Where are the electrons of Zr¹¹⁺?

Zr¹¹⁺ (copper-like zirconium) has 29 electrons and a fixed nucleus, with H = Σᵢ(−½∇ᵢ² − 40/rᵢ) + W (continuum, nonrelativistic, atomic units), where W sums 1/rᵢⱼ over 406 pairs. Let n count the electrons within R of the nucleus. Bound ⟨n⟩ in an exact ground state, of energy E, for R = 0.053, 0.21, 0.35 and 0.93 bohr.

Bounds are rounded outwards (lower ones down, upper ones up). The gap and percentages come from the printed numbers.

The Hartree–Fock determinant [Ar] 3d¹⁰ 4s ²S gives E ≤ −3501.4. So for any number t, a lower bound L on H + tn gives, in the ground state, t⟨n⟩ ≥ L − E ≥ L + 3501.4. Smearing the 29 electrons to Gaussians of width s lowers their repulsion, and their difference from a screening charge (charges q shaped like exp(−r²/a²)) has a positive Coulomb energy. Dropping that square gives Onsager's inequality W ≥ Σᵢu(rᵢ) − D, with u(r) = maxₛ[Σq erf(r/√(a² + s²))/r − 1/(√(2π)s)] and D = ΣΣqq′/√(π(a² + a′²)). That leaves independent electrons, whose lowest levels we add up. At t = 0, (q, a) = (1.7, 0.037), (5.7, 0.11), (11.4, 0.29), (10.1, 0.53) gives D ≤ 1181.50 (the unrounded sum of self-energies near 31.2, 118, 179, 76.8 and cross terms near 94.2, 74.8, 36.5, 236, 120, 215). At a few radii, with one term for each Gaussian and the smeared electron's self-energy last, adding the terms as rounded:

r | best s | u(r) | screened charge 40 − ru
0.02 | 0.026 | 40 + 56 + 44 + 21 − 15 = 146 | 37.1
0.05 | 0.035 | 28.4 + 52.4 + 43.6 + 21.4 − 11.4 = 134.4 | 33.3
0.1 | 0.051 | 16.6 + 43.1 + 42.1 + 21.2 − 7.8 = 115.2 | 28.5
0.2 | 0.083 | 8.5 + 27.4 + 37.1 + 20.3 − 4.8 = 88.5 | 22.3
0.5 | 0.18 | 3.40 + 11.39 + 21.93 + 16.03 − 2.22 = 50.53 | 14.7
1 | 0.40 | 1.70 + 5.70 + 11.35 + 9.76 − 1.00 = 27.51 | 12.5
2 | 0.91 | 0.85 + 2.84 + 5.68 + 5.01 − 0.44 = 13.94 | 12.1

Lower bounds on the filled levels of −½∇² − 40/r + u are 1s² −660.76, 2s² −99.27, 2p⁶ −92.59, 3s² −23.61, 3p⁶ −20.94, 3d¹⁰ −15.90, 4s −9.06, so E ≥ −2416.52 − 1181.50 ≥ −3598.1. That gap, 96.7 or 2.8% of the upper bound's size, gets divided by t, so t can't be small, while a large t distorts the atom.

The term tn is a barrier of radius R for t > 0, which bounds the count from below, and a well for t < 0, which bounds it from above. The screening is refitted each time. The table has the best t tried from a round series, and, if that gives information, a smaller and a larger one.

R | t | L | count
0.053 | 150 | −3309.3 | ≥ 1.2
0.053 | 300 | −3047.5 | ≥ 1.5
0.053 | 700 | −2516.8 | ≥ 1.4
0.053 | −150 | −3916.6 | ≤ 2.8
0.053 | −300 | −4271.4 | ≤ 2.6
0.053 | −700 | −5497.7 | ≤ 2.9
0.21 | 30 | −3305.5 | ≥ 6.5
0.21 | 70 | −2958.3 | ≥ 7.7
0.21 | 150 | −2500.2 | ≥ 6.6
0.21 | −20 | −3809.5 | ≤ 15.5
0.21 | −50 | −4160.7 | ≤ 13.2
0.21 | −100 | −4868.3 | ≤ 13.7
0.35 | 20 | −3308.5 | ≥ 9.6
0.35 | 50 | −2952.4 | ≥ 10.9
0.35 | 100 | −2430.5 | ≥ 10.7
0.35 | −15 | −3860.3 | ≤ 24.0
0.35 | −30 | −4160.5 | ≤ 22.0
0.35 | −70 | −5084.8 | ≤ 22.7
0.93 | 10 | −3321.6 | ≥ 17.9
0.93 | 20 | −3085.3 | ≥ 20.8
0.93 | 50 | −2670.1 | ≥ 16.6
0.93 | −500 | −18079.8 | ≤ 29.2 (no information)

For the barrier of height 300 and radius 0.053, (q, a) = (1.5, 0.042), (6.1, 0.12), (14.9, 0.33), (6.4, 0.62) gives D ≤ 1129.31 and, per electron, the lower bounds 1s² −450.44, 2s² −85.77, 2p⁶ −85.19, 3s² −21.48, 3p⁶ −19.69, 3d¹⁰ −16.49, 4s −8.58, so H + tn ≥ −1918.14 − 1129.31 ≥ −3047.5. Hence ⟨n⟩ ≥ (−3047.5 + 3501.4)/300 ≥ 1.5.

For the well of depth 300 and radius 0.053, (q, a) = (2, 0.035), (5.7, 0.096), (11.7, 0.29), (9.5, 0.52) gives D ≤ 1268.13 and, per electron, the lower bounds 1s² −894.35, 2p⁶ −108.51, 2s² −106.72, 3s² −24.62, 3p⁶ −23.44, 3d¹⁰ −15.08, 4s −9.30, so H + tn ≥ −3003.18 − 1268.13 ≥ −4271.4. Hence ⟨n⟩ ≤ (−4271.4 + 3501.4)/(−300) ≤ 2.6.

Taking the best rows, and that the count lies between 0 and 29:

R | subshells with ⟨r⟩ < R | determinant's count | certified count | enclosed charge 40 − ⟨n⟩
0.053 | 1s | 2.0 | 1.5 to 2.6 | 37.4 to 38.5
0.21 | 1s 2s 2p | 10.0 | 7.7 to 13.2 | 26.8 to 32.3
0.35 | 1s 2s 2p | 15.6 | 10.9 to 22.0 | 18.0 to 29.1
0.93 | 1s 2s 2p 3s 3p 3d | 28.0 | 20.8 to 29.0 | 11.0 to 19.2

The intervals span 55%, 55%, 71% and 29% of the determinant's counts. On average at most 8.2 electrons lie beyond 0.93 bohr.